Glauber dynamics of the Blume–Capel model on the honeycomb lattice

Every site of the honeycomb lattice (each site has 3 neighbours) has a spin +, 0 or −. A configuration's weight has a factor 3/2 per bond that is ++ or −− (its inverse if +−) and 1/2 per nonzero spin. At rate 1 each site is redrawn given the rest. Bound the generator's least nonzero decay rate Δ, for all large periodic systems whose sides are multiples of 6 cells.

All bounds and ranges are rounded outwards (lower limits down, upper ones up). The percentage width comes from the printed bounds.

Dobrushin's bound. A one-site difference between two coupled copies heals at rate 1. It spreads to a neighbour no faster than its influence, the total variation by which it changes that neighbour's law. So Δ ≥ 1 − Σ influence. Throughout, outside neighbours are treated as independent, even if shared or adjacent, which only adds cases. A site's law, as one neighbour (the partner) changes, with one row for each value of its odds, up to symmetry:
other neighbours | odds +:0:− without the partner | odds if the partner is +, 0, − | influence
+− | 1:2:1 | 9:12:4, 1:2:1, 4:12:9 | 1/5
+0 | 9:12:4 | 81:72:16, 9:12:4, 1:2:1 | 155/676
++ | 81:72:16 | 729:432:64, 81:72:16, 9:12:4 | 288/1225
With the largest influences rounded up, 1 − (3·0.2352) gives Δ ≥ 0.2944.

Pairs. Minus the generator is a sum H of projectors hₓ = 1 − (conditional average over site x), which commute unless adjacent, so H² ≥ H + Σ{h,h′} over bonds. Also {h,h′} ≥ −c(h + h′), with c the two sites' maximal correlation given the rest. The largest distinct values:
their odds without each other | joint weights | c²
81:72:16, 1:2:1 | [[729,972,324], [432,864,432], [64,192,144]] | 0.0342
81:72:16, 4:12:9 | [[729,1458,729], [432,1296,972], [64,288,324]] | 0.0338
9:12:4, 9:12:4 | [[81,72,16], [72,96,32], [16,32,16]] | 0.0364
9:12:4, 1:2:1 | [[81,108,36], [72,144,72], [16,48,36]] | 0.0384
9:12:4, 4:12:9 | [[81,162,81], [72,216,162], [16,72,81]] | 0.0375
1:2:1, 1:2:1 | [[9,12,4], [12,24,12], [4,12,9]] | 1/25
So c ≤ 1/5. Then 1 − (3·1/5) gives Δ ≥ 2/5.

Clusters. A semidefinite program shares the products in H² among the bonds and the connected sets of k sites, so that each set's Σb{h,h′} + Σah is ≥ 0 for every boundary. Then Δ ≥ 1 − Σa, summed over the sets that contain a site.
k | shapes | boundary cases | Δ ≥ (each a constant) | Δ ≥ (each a depends on the neighbours) | unknowns in the latter | seconds
2 | 1 | 15 | 0.399 | 0.416 | 15 | 0.03
3 | 1 | 60 | 0.406 | 0.421 | 50 | 0.6
Without the positive products of non-neighbours, k = 3 gives 0.420.

Upper bound. Δ ≤ ⟨H²⟩/⟨H⟩ for any test function. Take Σεₓuₓ, with u = 1, 0, −1 on +, 0, − and ε of one sign. With dₓ = hₓuₓ, the ratio is 1 + 2Σ_bonds Re(ε*ε′)⟨dd′⟩/Σ_sites |ε|²⟨d²⟩. Each average lies between its extremes over all boundary conditions of a surrounding patch:
patch | ⟨d²⟩ | ⟨dd′⟩ | Δ ≤
6 sites (0.01 s) | 0.455 to 0.473 | −0.0912 to −0.0854 | 0.459
10 sites (0.02 s) | 0.464 to 0.469 | −0.0903 to −0.0877 | 0.440
12 sites (0.1 s) | 0.466 to 0.469 | −0.0901 to −0.0885 | 0.434
Per cell, the last is 1 + (−6·0.0885)/(2·0.469). So 0.421 ≤ Δ ≤ 0.434, a width of 3.0% of the upper bound.